A lower bound worked in full for furazan (C₂H₂N₂O), (4e, 4o)

The model geometry is planar C2v, with these bond lengths in Å: C1–C2 1.42; C1–N2, C2–N1 1.30; each N–O 1.33; C1–H1, C2–H2 1.07. Angles: N2–C1–C2 108°, H1–C1–C2 130°. H is the Coulomb Hamiltonian of 4 electrons in the 4 natural orbitals of a ¹A₁ CASSCF/cc-pVDZ solution, with 16 inner orbitals (9 a₁, 1 b₁, 6 b₂) kept full.

Orbitals (C2v labels; main atomic weights):
1 (b₁): π(C–C, C–N); C 2p 72%, N 2p 25%
2 (a₂): π(C–N); N 2p 72%, C 2p 27%
3 (b₁): π*(C–N, N–O); N 2p 61%, C 2p 28%
4 (a₂): π*(C–C, C–N); C 2p 73%, N 2p 27%

With E_pq = Σ_σ a†_pσ a_qσ, and leaving out the constant energy of the nuclei and inner orbitals, H = Σ h_pq E_pq + ½ Σ (pq|rs)(E_pq E_rs − δ_qr E_ps). The integrals below, rounded to whole millihartrees (mEh), define this finite model, whose lower bounds say nothing about the continuum. Those not related to them by permutation symmetry are zero.
h₁₁ = −1505, h₂₂ = −1442, h₃₃ = −1168, h₄₄ = −1089, h₁₃ = 25, h₂₄ = −14
(11|11) = 390, (22|22) = 398, (33|33) = 410, (44|44) = 416, (11|22) = 355, (11|33) = 359, (11|44) = 394, (22|33) = 396, (22|44) = 366, (33|44) = 374
(12|12) = 99, (13|13) = 77, (14|14) = 74, (23|23) = 108, (24|24) = 78, (34|34) = 110
(11|13) = −34, (11|24) = −30, (12|14) = −31, (12|23) = 68, (12|34) = 99, (13|22) = 41, (13|24) = 74, (13|33) = 39, (13|44) = −32, (14|23) = 41, (14|34) = −29, (22|24) = 43, (23|34) = 74, (24|33) = 46, (24|44) = −28

Enclose its lowest singlet energy E by a trial state and a certificate short enough to check.

Energy bounds are rounded outwards (lower ones down, upper ones up), and floors on eigenvalues and the certificate's constant are rounded down. Gaps come from the printed energies.

The determinant Φ with occupations |2200⟩ has E₀ = 2h₁₁ + 2h₂₂ + (11|11) + (22|22) + 4(11|22) − 2(12|12) = −3884. These orthogonal functions have its spin:
E₃₂²Φ/2, with coupling to Φ (23|23) = 108, lies −2h₂₂ + 2h₃₃ − (22|22) + (33|33) − 4(11|22) + 4(11|33) + 2(12|12) − 2(13|13) = 620 above it
E₃₁E₄₂Φ, with squared norm 4 and coupling to Φ 4(13|24) − 2(14|23) = 214
E₄₁²Φ/2, with coupling to Φ (14|14) = 74
E₃₁²Φ/2, with coupling to Φ (13|13) = 77
E₄₂²Φ/2, with coupling to Φ (24|24) = 78
On Φ and these, H − E₀ has the lower triangle [0; 108, 620; 214, −280, 3534; 74, 0, −280, 944; 77, 99, 98, 110, 840; 78, 110, 98, 99, 0, 930]. The coefficients 1, −0.18, −0.07, −0.09, −0.05, −0.04 give E ≤ −3884 − 51.7414/1.0642 ≤ −3932.61. Full CI, which is numerically exact, gives E ≤ −3946.869, so the correlation energy E₀ − E is 62.869 mEh.

On 4 electrons, H is a sum over pairs of K = (h + h′)/3 + v, where h and h′ act on the pair's two electrons and v is their repulsion. A singlet has on average 3 singlet and 3 triplet pairs. Each costs at least K's lowest eigenvalue for its spin (the D condition). The normalized pair 11 has 2×(−1505)/3 + 390 = −613.3, and 12 has (−1505 − 1442)/3 + 355 ± 99. Here are K's blocks, as rounded lower triangles, each with a floor on its eigenvalues that was proved by exact elimination.
Singlet 11, 13, 22, 24, 33, 44: [−613.3; −36.3, −455.0; 99.0, 96.2, −563.3; −43.8, 140.0, 54.2, −399.7; 77.0, 66.9, 108.0, 104.7, −368.7; 74.0, −41.0, 78.0, −46.2, 110.0, −310.0] ≥ −723.9
Singlet 12, 14, 23, 34: [−528.3; −65.7, −396.7; 117.3, 173.0, −366.0; 115.0, −52.7, 115.3, −268.3] ≥ −672.3
Triplet 12, 14, 23, 34: [−726.3; −3.7, −544.7; 18.7, 25.0, −582.0; 33.0, 5.3, 32.7, −488.3] ≥ −732.5
Triplet 13, 24: [−609.0; 58.0, −555.7] ≥ −646.2
So E ≥ −3×723.9 − 3×732.5 = −4369.2, a gap of 672% of the correlation energy.

Holes give the Q condition. The full shell has the Fock elements F₁₁ = −1505 + 390 + 2×355 − 99 + 2×359 − 77 + 2×394 − 74 = 851, F₂₂ = −1442 + 398 + 2×355 − 99 + 2×396 − 108 + 2×366 − 78 = 905, F₃₃ = −1168 + 410 + 2×359 − 77 + 2×396 − 108 + 2×374 − 110 = 1205, F₄₄ = −1089 + 416 + 2×394 − 74 + 2×366 − 78 + 2×374 − 110 = 1333, F₁₃ = 9 and F₂₄ = −10, and the energy tr(h + F) = −910. Its 4 holes have −F for h and the same repulsion, and form 3 singlet and 3 triplet pairs.
Singlet 11, 13, 22, 24, 33, 44: [−177.3; −52.3, −249.3; 99.0, 96.2, −205.3; −43.8, 140.0, 65.5, −302.0; 77.0, 50.9, 108.0, 104.7, −393.3; 74.0, −41.0, 78.0, −34.9, 110.0, −472.7] ≥ −582.4
Singlet 12, 14, 23, 34: [−131.3; −57.7, −260.0; 106.0, 173.0, −199.3; 115.0, −64.0, 123.3, −362.0] ≥ −517.0
Triplet 12, 14, 23, 34: [−329.3; 4.3, −408.0; 30.0, 25.0, −415.3; 33.0, −6.0, 24.7, −582.0] ≥ −589.3
Triplet 13, 24: [−403.3; 58.0, −458.0] ≥ −494.8
So E ≥ −910 − 3×582.4 − 3×589.3 = −4425.1, a gap of 761%.

Subtracting squares first does better. Let γ_pq = ⟨E_pq⟩ and Γ_pq,rs = Σ_στ ⟨a†_pσ a†_qτ a_sτ a_rσ⟩ = Γ_qp,sr = Γ_rs,pq in a real state, so that ⟨H⟩ = Σ h_pq γ_pq + ½ Σ (pr|qs) Γ_pq,rs. ‖B‖² is ⟨B†B⟩ summed over any spin components, P†_pq = a†_p↑a†_q↓ + a†_q↑a†_p↓ (one term if p = q), and σ_pq = a†_p σ a_q with Pauli's matrices.
s₁ = ‖P†₁₂ + 0.78P†₂₃ + 0.17P†₃₄‖² = 3.2746 − γ₁₁ − 1.6084γ₂₂ − 0.6373γ₃₃ − 0.0289γ₄₄ − 1.56γ₁₃ − 0.2652γ₂₄ + Γ₁₂,₁₂ + Γ₁₂,₂₁ + 0.6084Γ₂₃,₂₃ + 0.6084Γ₂₃,₃₂ + 0.0289Γ₃₄,₃₄ + 0.0289Γ₃₄,₄₃ + 1.56Γ₁₂,₂₃ + 1.56Γ₁₂,₃₂ + 0.34Γ₁₂,₃₄ + 0.34Γ₁₂,₄₃ + 0.2652Γ₂₃,₃₄ + 0.2652Γ₂₃,₄₃
s₂ = ‖P†₂₂ + 0.8P†₁₁ + 0.27P†₃₃ + 0.17P†₄₄‖² = 1.7418 − 0.64γ₁₁ − γ₂₂ − 0.0729γ₃₃ − 0.0289γ₄₄ + 0.32Γ₁₁,₁₁ + 0.5Γ₂₂,₂₂ + 0.03645Γ₃₃,₃₃ + 0.01445Γ₄₄,₄₄ + 0.8Γ₁₁,₂₂ + 0.216Γ₁₁,₃₃ + 0.136Γ₁₁,₄₄ + 0.27Γ₂₂,₃₃ + 0.17Γ₂₂,₄₄ + 0.0459Γ₃₃,₄₄
s₃ = ‖P†₁₄ − 0.5P†₁₂ − 0.1P†₃₄‖² = 2.52 − 1.25γ₁₁ − 0.25γ₂₂ − 0.01γ₃₃ − 1.01γ₄₄ + 0.2γ₁₃ + γ₂₄ + 0.25Γ₁₂,₁₂ + 0.25Γ₁₂,₂₁ + Γ₁₄,₁₄ + Γ₁₄,₄₁ + 0.01Γ₃₄,₃₄ + 0.01Γ₃₄,₄₃ − Γ₁₂,₁₄ + 0.1Γ₁₂,₃₄ − Γ₁₂,₄₁ + 0.1Γ₁₂,₄₃ − 0.2Γ₁₄,₃₄ − 0.2Γ₁₄,₄₃
s₄ = ‖E₂₄ + 0.9E₁₃ + 0.33E₃₁ + 0.28E₄₂‖² = 0.1089γ₁₁ + 0.0784γ₂₂ + 0.81γ₃₃ + γ₄₄ + 0.9189Γ₁₃,₃₁ + 1.0784Γ₂₄,₄₂ + 0.594Γ₁₁,₃₃ + 1.164Γ₁₂,₃₄ + 1.9848Γ₁₄,₃₂ + 0.56Γ₂₂,₄₄
s₅ = ‖P†₂₄ − 0.98P†₁₁ + 0.87P†₂₂ + 0.63P†₁₃‖² = 4.5111 − 1.3573γ₁₁ − 1.7569γ₂₂ − 0.3969γ₃₃ − γ₄₄ + 1.2348γ₁₃ − 1.74γ₂₄ + 0.4802Γ₁₁,₁₁ + 0.3969Γ₁₃,₁₃ + 0.3969Γ₁₃,₃₁ + 0.37845Γ₂₂,₂₂ + Γ₂₄,₂₄ + Γ₂₄,₄₂ − 1.2348Γ₁₁,₁₃ − 0.8526Γ₁₁,₂₂ − 1.96Γ₁₁,₂₄ + 1.0962Γ₁₃,₂₂ + 1.26Γ₁₃,₂₄ + 1.26Γ₁₃,₄₂ + 1.74Γ₂₂,₂₄
s₆ = ‖E₁₂ + 0.9E₂₃ + 0.46E₄₃ + 0.21E₃₂‖² = 1.0441γ₂₂ + 1.0216γ₃₃ + Γ₁₂,₂₁ + 0.8541Γ₂₃,₃₂ + 0.2116Γ₃₄,₄₃ + 0.42Γ₁₂,₂₃ + 1.8Γ₁₃,₂₂ + 0.92Γ₁₃,₂₄ + 0.378Γ₂₂,₃₃ + 0.828Γ₂₃,₃₄ + 0.1932Γ₂₄,₃₃
s₇ = ‖σ₁₄ + 0.6σ₂₃ − 0.24σ₃₂ − 0.18σ₄₁‖² = 0.0972γ₁₁ + 0.1728γ₂₂ + 1.08γ₃₃ + 3γ₄₄ − 2.0648Γ₁₄,₁₄ − 1.0324Γ₁₄,₄₁ − 0.8352Γ₂₃,₂₃ − 0.4176Γ₂₃,₃₂ + 1.08Γ₁₁,₄₄ + 1.392Γ₁₂,₃₄ + 0.696Γ₁₂,₄₃ − 2.5728Γ₁₃,₂₄ − 1.2864Γ₁₃,₄₂ + 0.864Γ₂₂,₃₃
s₈ = ‖E₁₃ − 0.91E₂₄ + 0.18E₄₂ − 0.11E₃₁‖² = 0.0121γ₁₁ + 0.0324γ₂₂ + γ₃₃ + 0.8281γ₄₄ + 1.0121Γ₁₃,₃₁ + 0.8605Γ₂₄,₄₂ − 0.22Γ₁₁,₃₃ + 0.5602Γ₁₂,₃₄ − 1.8596Γ₁₄,₃₂ − 0.3276Γ₂₂,₄₄
s₉ = ‖P†₁₃ + 0.63P†₁₁ + 0.24P†₂₂ − 0.22P†₂₄‖² = 2.5513 − 1.3969γ₁₁ − 0.106γ₂₂ − γ₃₃ − 0.0484γ₄₄ − 1.26γ₁₃ + 0.1056γ₂₄ + 0.19845Γ₁₁,₁₁ + Γ₁₃,₁₃ + Γ₁₃,₃₁ + 0.0288Γ₂₂,₂₂ + 0.0484Γ₂₄,₂₄ + 0.0484Γ₂₄,₄₂ + 1.26Γ₁₁,₁₃ + 0.1512Γ₁₁,₂₂ − 0.2772Γ₁₁,₂₄ + 0.48Γ₁₃,₂₂ − 0.44Γ₁₃,₂₄ − 0.44Γ₁₃,₄₂ − 0.1056Γ₂₂,₂₄
s₁₀ = ‖P†₁₂ + 0.52P†₁₄ + 0.14P†₃₄‖² = 2.58 − 1.2704γ₁₁ − γ₂₂ − 0.0196γ₃₃ − 0.29γ₄₄ − 0.1456γ₁₃ − 1.04γ₂₄ + Γ₁₂,₁₂ + Γ₁₂,₂₁ + 0.2704Γ₁₄,₁₄ + 0.2704Γ₁₄,₄₁ + 0.0196Γ₃₄,₃₄ + 0.0196Γ₃₄,₄₃ + 1.04Γ₁₂,₁₄ + 0.28Γ₁₂,₃₄ + 1.04Γ₁₂,₄₁ + 0.28Γ₁₂,₄₃ + 0.1456Γ₁₄,₃₄ + 0.1456Γ₁₄,₄₃

In ⟨H⟩ − 68.9s₁ − 147s₂ − 58.1s₃ − 40s₄ − 32s₅ − 42s₆ − 14s₇ − 17s₈ − 6s₉ − 1.3s₁₀, these coefficients change:
constant: −3.2746×68.9 − 1.7418×147 − 2.52×58.1 − 4.5111×32 − 2.5513×6 − 2.58×1.3 ≥ −791.1
γ₁₁: −1505 + 68.9 + 0.64×147 + 1.25×58.1 − 0.1089×40 + 1.3573×32 − 0.0972×14 − 0.0121×17 + 1.3969×6 + 1.2704×1.3 ≈ −1221.85
γ₂₂: −1442 + 1.6084×68.9 + 147 + 0.25×58.1 − 0.0784×40 + 1.7569×32 − 1.0441×42 − 0.1728×14 − 0.0324×17 + 0.106×6 + 1.3 ≈ −1161.46
γ₃₃: −1168 + 0.6373×68.9 + 0.0729×147 + 0.01×58.1 − 0.81×40 + 0.3969×32 − 1.0216×42 − 1.08×14 − 17 + 6 + 0.0196×1.3 ≈ −1201.49
γ₄₄: −1089 + 0.0289×68.9 + 0.0289×147 + 1.01×58.1 − 40 + 32 − 3×14 − 0.8281×17 + 0.0484×6 + 0.29×1.3 ≈ −1087.49
γ₁₃: 50 + 1.56×68.9 − 0.2×58.1 − 1.2348×32 + 1.26×6 + 0.1456×1.3 ≈ 114.1
γ₂₄: −28 + 0.2652×68.9 − 58.1 + 1.74×32 − 0.1056×6 + 1.04×1.3 ≈ −11.43
Γ₁₁,₁₁: 195 − 0.32×147 − 0.4802×32 − 0.19845×6 ≈ 131.4
Γ₁₂,₁₂: 355 − 68.9 − 0.25×58.1 − 1.3 ≈ 270.28
Γ₁₂,₂₁: 99 − 68.9 − 0.25×58.1 − 42 − 1.3 ≈ −27.73
Γ₁₃,₁₃: 359 − 0.3969×32 − 6 ≈ 340.3
Γ₁₃,₃₁: 77 − 0.9189×40 − 0.3969×32 − 1.0121×17 − 6 ≈ 4.34
Γ₁₄,₁₄: 394 − 58.1 + 2.0648×14 − 0.2704×1.3 ≈ 364.46
Γ₁₄,₄₁: 74 − 58.1 + 1.0324×14 − 0.2704×1.3 ≈ 30
Γ₂₂,₂₂: 199 − 0.5×147 − 0.37845×32 − 0.0288×6 ≈ 113.22
Γ₂₃,₂₃: 396 − 0.6084×68.9 + 0.8352×14 ≈ 365.77
Γ₂₃,₃₂: 108 − 0.6084×68.9 − 0.8541×42 + 0.4176×14 ≈ 36.06
Γ₂₄,₂₄: 366 − 32 − 0.0484×6 ≈ 333.71
Γ₂₄,₄₂: 78 − 1.0784×40 − 32 − 0.8605×17 − 0.0484×6 ≈ −12.05
Γ₃₃,₃₃: 205 − 0.03645×147 ≈ 199.64
Γ₃₄,₃₄: 374 − 0.0289×68.9 − 0.01×58.1 − 0.0196×1.3 ≈ 371.4
Γ₃₄,₄₃: 110 − 0.0289×68.9 − 0.01×58.1 − 0.2116×42 − 0.0196×1.3 ≈ 98.52
Γ₄₄,₄₄: 208 − 0.01445×147 ≈ 205.88
Γ₁₁,₁₃: −68 + 1.2348×32 − 1.26×6 ≈ −36.05
Γ₁₁,₂₂: 99 − 0.8×147 + 0.8526×32 − 0.1512×6 ≈ 7.78
Γ₁₁,₂₄: −62 + 1.96×32 + 0.2772×6 ≈ 2.38
Γ₁₁,₃₃: 77 − 0.216×147 − 0.594×40 + 0.22×17 ≈ 25.23
Γ₁₁,₄₄: 74 − 0.136×147 − 1.08×14 ≈ 38.89
Γ₁₂,₁₄: −60 + 58.1 − 1.04×1.3 ≈ −3.25
Γ₁₂,₂₃: 136 − 1.56×68.9 − 0.42×42 ≈ 10.88
Γ₁₂,₃₂: 82 − 1.56×68.9 ≈ −25.48
Γ₁₂,₃₄: 148 − 0.34×68.9 − 0.1×58.1 − 1.164×40 − 1.392×14 − 0.5602×17 − 0.28×1.3 ≈ 42.83
Γ₁₂,₄₁: −62 + 58.1 − 1.04×1.3 ≈ −5.25
Γ₁₂,₄₃: 82 − 0.34×68.9 − 0.1×58.1 − 0.696×14 − 0.28×1.3 ≈ 42.66
Γ₁₃,₂₂: 136 − 1.0962×32 − 1.8×42 − 0.48×6 ≈ 22.44
Γ₁₃,₂₄: 198 − 1.26×32 − 0.92×42 + 2.5728×14 + 0.44×6 ≈ 157.7
Γ₁₃,₄₂: 82 − 1.26×32 + 1.2864×14 + 0.44×6 ≈ 62.33
Γ₁₄,₃₂: 148 − 1.9848×40 + 1.8596×17 ≈ 100.22
Γ₁₄,₃₄: −64 + 0.2×58.1 − 0.1456×1.3 ≈ −52.57
Γ₁₄,₄₃: −58 + 0.2×58.1 − 0.1456×1.3 ≈ −46.57
Γ₂₂,₂₄: 86 − 1.74×32 + 0.1056×6 ≈ 30.95
Γ₂₂,₃₃: 108 − 0.27×147 − 0.378×42 − 0.864×14 ≈ 40.34
Γ₂₂,₄₄: 78 − 0.17×147 − 0.56×40 + 0.3276×17 ≈ 36.18
Γ₂₃,₃₄: 148 − 0.2652×68.9 − 0.828×42 ≈ 94.95
Γ₂₃,₄₃: 92 − 0.2652×68.9 ≈ 73.73
Γ₂₄,₃₃: 148 − 0.1932×42 ≈ 139.89
Γ₃₃,₄₄: 110 − 0.0459×147 ≈ 103.25
Sharing each, unrounded, among its equal moments gives new integrals, and a new K.
Singlet 11, 13, 22, 24, 33, 44: [−551.76; 1.40, −463.14; 7.78, 15.87, −547.87; 1.69, 110.01, 19.19, −427.99; 25.23, 82.05, 40.34, 98.91, −401.71; 38.89, −41.01, 36.18, −42.29, 103.25, −313.24] ≥ −558.83
Singlet 12, 14, 23, 34: [−551.89; −6.16, −375.32; 11.71, 149.11, −385.82; 42.74, −30.55, 82.43, −293.08] ≥ −558.80
Triplet 12, 14, 23, 34: [−496.44; −0.90, −435.33; −0.84, 48.89, −457.93; 0.09, 16.02, 12.52, −490.11] ≥ −496.84
Triplet 13, 24: [−471.82; 47.68, −403.88] ≥ −496.40
So E ≥ −791.1 − 3×558.83 − 3×496.84 = −3958.11, a gap of 18%, and with the short trial state −3958.11 ≤ E ≤ −3932.61.

What each square buys, with the weights optimized afresh each time:
square | E ≥ with those up to it | E ≥ with all but it
s₁ | −4212 | −4071.4
s₂ | −4094.6 | −4166
s₃ | −4065.4 | −4018.2
s₄ | −4045.4 | −4014.9
s₅ | −4017.0 | −4014.8
s₆ | −3974.5 | −4003.8
s₇ | −3969.1 | −3968.7
s₈ | −3960.4 | −3964.1
s₉ | −3957.8 | −3960.2
s₁₀ | −3957.0 | −3957.8

A semidefinite program over all squares of aa, a†a† and a†a (DQG) certifies −3949.89 (a gap of 4.8%, in 0.02 s). Adding T1 and T2′, the sums of two squares of cubic operators whose three-electron terms cancel, gives −3946.870 (exact but for rounding).